Bose–Hubbard model on the nbo net at fixed chemical potential: moment bootstrap

Each site of the infinite nbo net (the face and edge centres of a cubic lattice, with square-planar bonds) holds any number of bosons, n = b†b. A site has 4 neighbours.
H = −Σ_⟨ij⟩ (b_i†b_j + h.c.) + 15 Σ n_i(n_i − 1) − Σ n_i.
Bound e, the lowest energy per site over all particle numbers.

Bounds and proved ranges are rounded outwards (lower ends down, upper ends up). Gaps come from the rounded bounds.

For a first lower bound, dropping (b_i − b_j)†(b_i − b_j) ≥ 0 from every bond leaves 15n(n − 1) − 5n on each site. For n = 0, 1, 2, … this convex function starts 0, −5, 20, 75, so e ≥ −5.

Trial states give the upper bounds −1.744 from a mean-field product with ⟨n⟩ = 0.65 and |⟨b⟩| = 0.57; −1.783 from a product of clusters of 4 sites.

The bootstrap works with the moments of a large periodic lattice's ground state, which stays a ground state when averaged over the space group, complex conjugation and the global phase. Let 1 be a neighbour of site 0, and average over the choices. Then
e = −⟨n⟩ + 15⟨b†²b²⟩ − 4⟨b₀†b₁⟩.
Minimizing this under constraints that the ground state obeys gives a lower bound. For any operators O, the matrix ⟨O†O′⟩ is positive (positivity), and ⟨[H, O]⟩ = 0 (stationarity). As no O can lower the energy, the matrix G(O, O′) = ½⟨O†[H, O′] + O′†[H, O]⟩ is positive too (stability). For example,
G(b, b) = ⟨n⟩ − 30⟨b†²b²⟩ + 4⟨b₀†b₁⟩
G(b†, b†) = −1 + 59⟨n⟩ + 30⟨b†²b²⟩ − 4⟨b₀†b₁⟩
G(n, n) = 4⟨b₀†b₁⟩
G(b², b²) = −28⟨b†²b²⟩ − 60⟨b†³b³⟩ + 8⟨b₀†²b₀b₁⟩
G(b†b², b†b²) = −29⟨b†²b²⟩ − 89⟨b†³b³⟩ − 30⟨b†⁴b⁴⟩ + 8⟨b₀†²b₀b₁⟩ + 4⟨b₀†³b₀²b₁⟩
G(b†², b†²) = 56 + 472⟨n⟩ + 388⟨b†²b²⟩ + 60⟨b†³b³⟩ − 16⟨b₀†b₁⟩ − 8⟨b₀†²b₀b₁⟩
G(b, b†b²) = −29⟨b†²b²⟩ − 30⟨b†³b³⟩ + 4⟨b₀†²b₀b₁⟩

The first rung is positivity for the operators 1, b₀², b₀³, and b, b† and n on site 0 and its 4 neighbours. Later rungs add stationarity and stability, which grow with the moments in use, and these groups of operators with their adjoints (not counting any that the first rung has):
hops (8 operators): b_i†b_j, n_j on bonds at site 0
far (24 operators): b within two steps
two-step (36 operators): b_i†b_k for two-step paths that contain site 0
cubics (42 operators): b_i, n_i b_i, n_i b_j, b_i†b_j² on the hops' bonds
pairs (17 operators): b_i², b_i b_j there
quartics (25 operators): b_i†²b_i², b_i†²b_i b_j, n_i n_j there
integers: ⟨O†(n₀ − m)(n₀ − m − 1)O′⟩ is positive, for m = 0…3 and O of degree 2 or less
Each dual certificate is checked in interval arithmetic. Its residual is controlled by a priori bounds ⟨b†ᵏbᵏ⟩ ≤ 1.2, 0.20, 0.069, 0.024, … for k = 1, 2, …, which follow from G(bᵏ, bᵏ) ≥ 0.

Each row keeps the earlier constraints. Where there was a choice, the first column shows the gap that each candidate would leave, and the best was taken. Gaps to −1.783 are relative to the size of the best trial state's hopping energy, which is 1.34.
gap if added | added | moments | largest matrix | e ≥ | gap | seconds (other candidates excluded)
– | first rung | 9 | 6 | −5.001 | 240% | 0.02
– | stationarity and stability | 15 | 6 | −5.001 | 240% | 0.02
hops 106%, far 240%, two-step 156%, cubics 28%, pairs 240%, quartics 240%, integers 238%* | cubics | 57 | 26 | −2.158 | 28% | 0.06
hops 28%, far 25%, two-step 28%, pairs 27%, quartics 28%, integers 26% | far | 96 | 38 | −2.124 | 25% | 0.1
hops 25%, two-step 25%, pairs 24%, quartics 25%, integers 22% | integers | 137 | 38 | −2.083 | 22% | 0.2
hops 22%, two-step 22%, pairs 22%, quartics 22% | pairs | 160 | 38 | −2.079 | 22% | 0.4
hops 22%, two-step 22%, quartics 22% | quartics | 185 | 38 | −2.072 | 22% | 0.3
hops 18%, two-step 20% | hops | 453 | 39 | −2.023 | 18% | 0.9
– | two-step | 499 | 75 | −1.989 | 15% | 2
The last rung has 55 stationarity equations. Its gap is 46% without stability, 20% without quartics, 20% without hops, 18% without two-step, 17% without cubics, 17% without far, 16% without integers, 16% without stationarity and still 15% without pairs. An asterisk means that the solver stalled short of the optimum, and the entry is the best that was certified with those constraints or some of them.

Some optimal moments of the first and last rungs follow. They are uncertified, and quantities at an optimum use their unrounded values. Extremizing a moment on the last rung, with the energy held below the best trial state's, proves a range for it. A dash marks a first-rung moment that isn't in e.
moment | first rung | last rung | proved range
⟨n⟩ | 1.00 | 0.68 | 0.54 to 0.85
⟨b†²b²⟩ | 0.000 | 0.017 | 0.008 to 0.023
⟨b₀†b₁⟩ | 1.000 | 0.392 | 0.304 to 0.394
⟨n₀n₁⟩ | – | 0.41 | 0.21 to 0.69
⟨b†³b³⟩ | – | 0.00011 | −0.00001 to 0.00023
At the last optimum, G(b, b†b²)² ≤ G(b, b) G(b†b², b†b²) reads 0.220² ≤ 1.73 × 0.0589. The density is strictly between 0 and 1, which excludes a Mott insulator of integer filling. Maximizing e under the same constraints, with no trial state, gives e ≤ −1.161. In all, −1.989 ≤ e ≤ −1.783. Fitted to the last rung's moments, the operator A ≈ b₀ + 5.77n₀b₀ − 0.44 Σ_j b_j + 0.056n₀ Σ_j b_j − 0.36 Σ_j n_j b_j has ⟨A†A⟩ = 0.0028 before rounding, against 0.68 for its first term alone, so its square is a nearly tight constraint.

With stationarity, stability, cubics, far and integers added, at other chemical potentials:
coefficient of Σ n | e ≥ | trial state's e | ⟨n⟩
−17/2 | −8.835 | −8.758 | 0.968 to 1.008
−16 | −16.336 | −16.258 | 0.993 to 1.021